Ground-state positivity for the transverse-field Ising model on two triangles that share a side

Each site has a spin ½ with Pauli matrices X, Y, Z, and a string is a product of these. Without a trial state, bound ⟨O⟩ from below in every ground state, for
  (a) H = −2Z₁Z₂ − 2Z₁Z₃ − Z₂Z₃ − Z₂Z₄ − Z₃Z₄ − 3X₁ − 2X₂ − 2X₃ − 3X₄
    O = X₃
  (b) H = −Z₁Z₂ − 3Z₁Z₃ − 3Z₂Z₃ − Z₂Z₄ − 3Z₃Z₄ − X₁ − X₂ − 2X₃ − X₄
    O = Z₁Z₃
  (c) H = 3Z₁Z₂ + 3Z₁Z₃ + 2Z₂Z₃ + 3Z₂Z₄ + 3Z₃Z₄ − 3X₁ − 4X₂ − 4X₃ − 3X₄
    O = X₄

Lower bounds are rounded down. Percentages come from the rounded numbers as printed.

(a) No operator A can lower a ground state's energy E₀, so ⟨A†[H, A]⟩ = ⟨A†(H − E₀)A⟩ ≥ 0. Write Re for the Hermitian part. Take
  A₁ = Y₃ + 2iZ₃
    [H, A₁] = 4iZ₁X₃ + 2iZ₂X₃ + 2iX₃Z₄ − 4iZ₃ − 8Y₃
    Re(A₁†[H, A₁]) = −16 + 4Z₁Z₃ + 2Z₂Z₃ + 2Z₃Z₄ + 20X₃
Let W = Re(A₁†[H, A₁]), and compare it with O term by term:
operator | coefficient in W | in 20·O
X₃ | 20 | 20
Z₁Z₃ | 4 | 0
Z₂Z₃ | 2 | 0
Z₃Z₄ | 2 | 0
1 | −16 | 0
So 20·O = W + 16 − 4Z₁Z₃ − 2Z₂Z₃ − 2Z₃Z₄. As ⟨W⟩ ≥ 0 and no string's mean exceeds 1 in size, ⟨O⟩ ≥ (16 − 4 − 2 − 2)/20 = 2/5 = 0.4.

Numerically (uncertified) the mean is 0.768, of which the bound proves 52%.

(b) Squares have nonnegative means in any state. A commutator with H has mean 0 in any eigenstate. Take
  A₁ = 11Y₁ − 7iX₁Z₃ + 9iZ₁
    [H, A₁] = 22iX₁Z₂ − 14Y₁Z₂Z₃ + 66iX₁Z₃ − 60Y₁ − 22iZ₁ + 28X₁Y₃
    Re(A₁†[H, A₁]) = −1320 + 340Z₁Z₂ − 308Z₂Z₃ + 1146Z₁Z₃ + 126X₁Z₂Z₃ + 782X₁ + 196X₃ + 252Y₁Y₃
  A₂ = 7 − 8Z₁Z₃ + 3Z₂Z₃ − X₁ − 2X₃ + 4iY₁Z₃
    A₂†A₂ = 143 − 104Z₁Z₃ + 42Z₂Z₃ − 78X₁ − 28X₃ − 48Z₁Z₂ − 6X₁Z₂Z₃ + 4X₁X₃ − 16Y₁Y₃
  i[H, Y₁Z₃]/2 = −X₁Z₂Z₃ − 3X₁ + Z₁Z₃ − 2Y₁Y₃, whose mean is 0
Let W = Re(A₁†[H, A₁]) + 7A₂†A₂ + 78(i[H, Y₁Z₃]/2):
operator | in W | in 496·O
Z₁Z₃ | 1146 + 7·(−104) + 78 = 496 | 496
Z₁Z₂ | 340 + 7·(−48) = 4 | 0
Z₂Z₃ | −308 + 7·42 = −14 | 0
X₁Z₂Z₃ | 126 + 7·(−6) + 78·(−1) = 6 | 0
X₁ | 782 + 7·(−78) + 78·(−3) = 2 | 0
X₃ | 196 + 7·(−28) = 0 | 0
Y₁Y₃ | 252 + 7·(−16) + 78·(−2) = −16 | 0
X₁X₃ | 7·4 = 28 | 0
1 | −1320 + 7·143 = −319 | 0
So 496·O = W + 319 − 4Z₁Z₂ + 14Z₂Z₃ − 6X₁Z₂Z₃ − 2X₁ + 16Y₁Y₃ − 28X₁X₃. Thus ⟨O⟩ ≥ (319 − 4 − 14 − 6 − 2 − 16 − 28)/496 = 249/496 ≥ 0.5020.

Numerically the mean is 0.935, of which the bound proves 54%.

(c) Take
  A₁ = 2Z₄ − iY₄
    [H, A₁] = −6Z₂X₄ − 6Z₃X₄ + 12iY₄ − 6Z₄
    Re(A₁†[H, A₁]) = −24 − 6Z₂Z₄ − 6Z₃Z₄ + 30X₄
  A₂ = 9Y₄ + 4iZ₄ + 4iZ₂X₄ + 4iZ₃X₄
    A₂†A₂ = 129 − 72X₄ + 72Z₂Z₄ + 72Z₃Z₄ + 32Z₂Z₃
Let W = 12Re(A₁†[H, A₁]) + A₂†A₂:
operator | in W | in 288·O
X₄ | 12·30 − 72 = 288 | 288
Z₂Z₄ | 12·(−6) + 72 = 0 | 0
Z₃Z₄ | 12·(−6) + 72 = 0 | 0
Z₂Z₃ | 32 | 0
1 | 12·(−24) + 129 = −159 | 0
So 288·O = W + 159 − 32Z₂Z₃. Thus ⟨O⟩ ≥ (159 − 32)/288 = 127/288 ≥ 0.4409.

Numerically the mean is 0.809, of which the bound proves 54%.